Order of two Bloch levels at Γ in a hexagonal lattice with plane group p31m

A particle in the infinite continuum has H = −∇² + V, with

V = 0.4 C₁ − 0.2 C₂ − 0.2 C₃
C₁ = cos(2x − y) + cos(x − 2y) + cos(x + y)
C₂ = sin(2x − y) − sin(x − 2y) − sin(x + y)
C₃ = cos 2x + cos 2y + cos(2x − 2y)

The coordinates are the phases bᵢ·r of the cell's reciprocal basis, so ∇² = ∂x² + ∂x∂y + ∂y², with energies in units of ħ²b₁²/2m. Reciprocal vectors G = (h, j) have integer entries, and |G|² = h² + hj + j².

At Bloch vector k = (0, 0), sector A is even under (x, y) → (−x, −x + y) and (y, x). Sector B is odd under (−x, −x + y) and (y, x). Bound their lowest levels, E_A and E_B, and Δ = E_B − E_A.

Bounds are rounded outwards (lower ones down, upper ones up), and each term in a sum's upper bound is rounded up. Percentages and bounds on Δ come from the printed numbers.

Term by term V ≥ −(0.4×3 + 0.2×3 + 0.2×3) = −2.4, and subdividing the cell proves V ≥ v = −1.28.

Sector A has symmetrized waves of kinetic energy 0, 1, 3, …, of which four are needed.

function | kinetic energy t | mean square
f₁ = 1 | 0 | 1
f₂ = cos(2x − y) + cos(x − 2y) + cos(x + y) | 3 | 3/2
f₃ = sin(2x − y) − sin(x − 2y) − sin(x + y) | 3 | 3/2
f₄ = cos 2x + cos 2y + cos(2x − 2y) | 4 | 3/2

C₁f₁ = f₂
C₂f₁ = f₃
C₃f₁ = f₄
Vf₁ = 0.4 f₂ − 0.2 f₃ − 0.2 f₄

So f₁ has energy θ = 0, and squared couplings (after normalization) w₂ = 0.4²×(3/2) = 0.24, w₃ = 0.2²×(3/2) = 0.06 and w₄ = 0.2²×(3/2) = 0.06. W = V − v is nonnegative with mean 1.28 in f₁, so Cauchy–Schwarz gives W ≥ |Wf₁⟩⟨Wf₁|/⟨f₁, Wf₁⟩ (Aronszajn). This rank-one term lifts the lowest level of −∇² + v from −1.28 to at least E, for any E between that and the next level, −0.28, at which Σ w/(t + v − E) ≤ 1.28²/(E + 1.28) − 1.28. At E = −0.29 the left side is 0.3/2.01 + 0.06/3.01 ≤ 0.150 + 0.020 = 0.170 and the right is at least 0.374, so E_A ≥ −0.29. V averages 0.4 in f₂, so f₁ + u f₂ has energy (1.2 u + 5.1 u²)/(1 + 1.5 u²), and u = −0.12 gives E_A ≤ −0.06.

Sector B starts at t = 1, 4, 7, …, of which five are needed.

function | t | mean square
g₁ = sin x − sin y − sin(x − y) | 1 | 3/2
g₂ = sin 2x − sin 2y − sin(2x − 2y) | 4 | 3/2
g₃ = cos(3x − 2y) − cos(3x − y) − cos(2x − 3y) + cos(2x + y) + cos(x − 3y) − cos(x + 2y) | 7 | 3
g₄ = sin(3x − 2y) − sin(3x − y) + sin(2x − 3y) − sin(2x + y) − sin(x − 3y) + sin(x + 2y) | 7 | 3
g₅ = sin 3x − sin 3y − sin(3x − 3y) | 9 | 3/2

C₁g₁ = g₁ − g₂ − (1/2) g₄
C₂g₁ = (1/2) g₃
C₃g₁ = −(1/2) g₁ + (1/2) g₄ + (1/2) g₅
Vg₁ = 0.5 g₁ − 0.4 g₂ − 0.1 g₃ − 0.3 g₄ − 0.1 g₅

Here θ = 1 + 0.5 = 1.5, and w₂ = 0.4² = 0.16, w₃ = 0.1²×2 = 0.02, w₄ = 0.3²×2 = 0.18 and w₅ = 0.1² = 0.01. Now W has mean 1.78, and E = 1.34 lies between −0.28 and 2.72. The sum is 0.16/1.38 + 0.2/4.38 + 0.01/6.38 ≤ 0.116 + 0.046 + 0.002 = 0.164, against 1.78²/1.62 − 1.78 ≥ 0.175, so E_B ≥ 1.34. V averages 0.2 in g₂, so g₁ + u g₂ has energy (1.5 − 0.8 u + 4.2 u²)/(1 + u²), and u = 0.15 gives E_B ≤ 1.45.

So far 1.4 ≤ Δ ≤ 1.74, which already puts A lower. Now let P project on a sector's n functions of least kinetic energy, listed above or not. Ritz's upper bound ignores the rest. Schur's lower bound keeps the couplings to them, but lowers V to −1.28 among them. Aronszajn's lowers W = V + 1.28 ≥ 0 to WP(PWP)⁻¹PW, and also bounds the second level, which Temple's inequality needs.

sector | n | Ritz (upper) | Schur | Aronszajn | Temple | (upper − best lower)/splitting | time
A | 1 | 0.00 | −0.29 | −0.29 | no bound | 19% | 3 ms
A | 4 | −0.096 | −0.121 | −0.120 | −0.153 | 1.6% | 3 ms
A | 10 | −0.11438 | −0.11458 | −0.11457 | −0.11609 | 0.012% | 3 ms
A | 22 | −0.11455794 | −0.11455796 | −0.11455796 | −0.11455819 | 1.3×10⁻⁶% | 4 ms
B | 1 | 1.50 | 1.33 | 1.34 | 1.23 | 10% | 3 ms
B | 4 | 1.4119 | 1.4094 | 1.4094 | 1.4055 | 0.16% | 3 ms
B | 10 | 1.4098318 | 1.4098225 | 1.4098226 | 1.4097704 | 0.00060% | 4 ms

Hence 1.52438054 ≤ Δ ≤ 1.52438976, and A is lower. Among all the levels at this k (uncertified), E_A is band 1 and E_B is band 7.

First-order perturbation theory gives Δ = 1.5. Second order gives 0 − 0.3/3 − 0.06/4 ≈ −0.11500 for A, which is provably too low, by about 0.029% of |Δ|. For B it gives 1.5 − 0.16/3 − 0.2/6 − 0.01/8 ≈ 1.41208, which is provably too high, by about 0.15% of |Δ|.

Against E_A ≈ −0.1145580, at n = 10 the Ritz value, −0.1143848, is 0.0001732 too high and the Schur bound, −0.1145746, is 0.0000166 too low. The omitted part of the state has mean kinetic energy 13.1 and mean potential −0.2 (uncertified), where the bound assumes −1.28. Giving every omitted function the least of their kinetic energies, 13, makes the Schur bound −0.1145763, which multiplies its error by 1.1. Using the floor −2.4 instead makes the Schur bound −0.1145943, which multiplies its error by 2.2.